The scattering parameter of the finite-range potential 1 − ln r in two dimensions, |m| = 1, bounded by its Born series

In the continuum in two dimensions, H = −∇² + g v(r) (ħ = 1, mass ½), with v(r) = 1 − ln r for r < 1 and v = 0 beyond. At zero energy and |m| = 1 the radial function R approaches r − a/r. How tightly do N Born terms confine a at g = 6 and g = −3.3, and what changes with |m| = 2?

Bounds are rounded outwards (lower ones down, upper ones up), as is the limit on the eigenvalues x, but coefficients in formulas go to the nearest. Percentages, except shares of μ, come from the printed numbers.

Expand R/r = Σ(−g)ⁿfₙ from the free solution f₀ = 1. Later orders are bounded and solve −fₙ₊₁″ − 3fₙ₊₁′/r = v fₙ with fₙ₊₁′(1) = −2fₙ₊₁(1). Then a = m₀g − m₁g² + m₂g³ − …, with mₙ = fₙ₊₁(1).

v f₀ = 1 − ln(r)
f₁ = 3/8 − 7r²/32 + r² ln(r)/8
m₀ = 5/32 = 0.15625
v f₁ = 3/8 − 3 ln(r)/8 − 7r²/32 + 11r² ln(r)/32 − r² ln²(r)/8
f₂ = 103/1024 − 21r²/256 + 3r² ln(r)/64 + 455r⁴/27648 − 43r⁴ ln(r)/2304 + r⁴ ln²(r)/192
m₁ = 121/3456 ≈ 0.03501157
v f₂ = 103/1024 − 103 ln(r)/1024 − 21r²/256 + 33r² ln(r)/256 − 3r² ln²(r)/64 + 455r⁴/27648 − 971r⁴ ln(r)/27648 + 55r⁴ ln²(r)/2304 − r⁴ ln³(r)/192
f₃ = 16381/663552 − 721r²/32768 + 103r² ln(r)/8192 + 455r⁴/73728 − 43r⁴ ln(r)/6144 + r⁴ ln²(r)/512 − 13343r⁶/21233664 + 941r⁶ ln(r)/884736 − 131r⁶ ln²(r)/221184 + r⁶ ln³(r)/9216
m₂ = 19409/2359296 ≈ 0.008226607
m₃ ≈ 0.001951038, m₄ ≈ 0.0004636539, m₅ ≈ 0.0001102360, m₆ ≈ 0.00002621198

These are moments of a positive measure μ on the eigenvalues x of the Birman–Schwinger kernel K = √v (−∇²)⁻¹ √v, and a = ∫ g dμ/(1 + gx). Here Tr K = 3/8 = 0.375 and Tr K² = 31/512 ≈ 0.060547, which exceeds each x², so 0 < x < 1/4. For g > −4, Jensen's inequality for dμ shows that (5g/32)/(1 + 121g/540) is below a for repulsion and above it for attraction. For x dμ it gives a ≤ 5g/32 − (121g²/3456)/(1 + 58227g/247808). For (1 − 4x)dμ, whose mean is (m₁ − 4m₂)/(m₀ − 4m₁) = 3725/28672, it gives a ≥ (3136g/92961)/(1 + 3725g/28672) + 0.122515g/(1 + g/4). With m₀m₂ − m₁² = 364453/6115295232, m₀m₃ − m₁m₂ ≈ 0.000016823 and m₁m₃ − m₂² ≈ 6.3186×10⁻⁷, the two-point Gauss rule sharpens the first formula to (5g/32 + 0.00909531g²)/(1 + 0.282284g + 0.0106023g²). Decimals are shown rounded, while these formulas, the Born sums and the bounds use unrounded ones. The tables use such rules for N moments, fixing nodes at the ends of the range as needed (Radau, Lobatto), and gaps are relative to a as found by direct integration.

At g = 6 the series diverges, its radius being below m₀/m₁ ≈ 4.463:
N | Born sum | lower | upper | gap
1 | 0.9375 | 0.375 | 0.938 | 137%
2 | −0.3229 | 0.399 | 0.434 | 8.5%
3 | 1.454 | 0.4077 | 0.4145 | 1.7%
4 | −1.075 | 0.411308 | 0.4128 | 0.36%
5 | 2.531 | 0.411350 | 0.4114097 | 0.015%
6 | −2.612 | 0.41139963 | 0.4114052 | 0.0014%
Direct integration (uncertified) gives 0.41139987, so the upper bound has 94% of the slack at N = 4.

At g = −3.3 the sector has no bound state, since 3.3 < 4:
N | Born sum | lower | upper | gap
1 | −0.5156 | −2.95 | −0.51 | 108%
2 | −0.8969 | −2.70 | −1.97 | 32%
3 | −1.193 | −2.51 | −2.213 | 13%
4 | −1.424 | −2.38 | −2.2649 | 5.1%
5 | −1.605 | −2.2732 | −2.26649 | 0.30%
6 | −1.748 | −2.26705 | −2.2665988 | 0.020%
7 | −1.859 | −2.2666088 | −2.266600611 | 0.00036%
Direct integration (uncertified) gives −2.266600673, so the four-term sum misses by 37% and the Gauss rule by 0.075%.

With |m| = 2, R approaches r² − a/r², R/r² = Σ(−g)ⁿfₙ, f₀ = 1 and −fₙ₊₁″ − 5fₙ₊₁′/r = v fₙ with fₙ₊₁′(1) = −4fₙ₊₁(1):
v f₀ = 1 − ln(r)
f₁ = 3/16 − 5r²/36 + r² ln(r)/12
m₀ = 7/144 ≈ 0.04861111
v f₁ = 3/16 − 3 ln(r)/16 − 5r²/36 + 2r² ln(r)/9 − r² ln²(r)/12
f₂ = 103/4608 − 5r²/192 + r² ln(r)/64 + 277r⁴/36864 − 41r⁴ ln(r)/4608 + r⁴ ln²(r)/384
m₁ = 47/12288 ≈ 0.003824870
m₂ = 547063/1658880000, m₃ ≈ 0.00002918211
Now Tr K = 3/16 = 0.1875 and Tr K² = 11/1152 ≈ 0.0095486, so 0 < x < 1/10.2. For g > −10.2, 0.0188215g/(1 + 0.0480471g) + 0.0297896g/(1 + 5g/51) ≤ a ≤ 7g/144 − (47g²/12288)/(1 + 0.0862195g). At g = 6 that is 0.20019 ≤ a ≤ 0.20092, around the integrated 0.2005607, a gap of 0.36% instead of 1.7%. The Gauss rule (7g/144 + 0.00162903g²)/(1 + 0.112194g + 0.00204379g²) gives a ≥ 0.2005513. Numerically, the largest x is 1/11.16 instead of 1/4.205, and its share of μ 83% instead of 93%.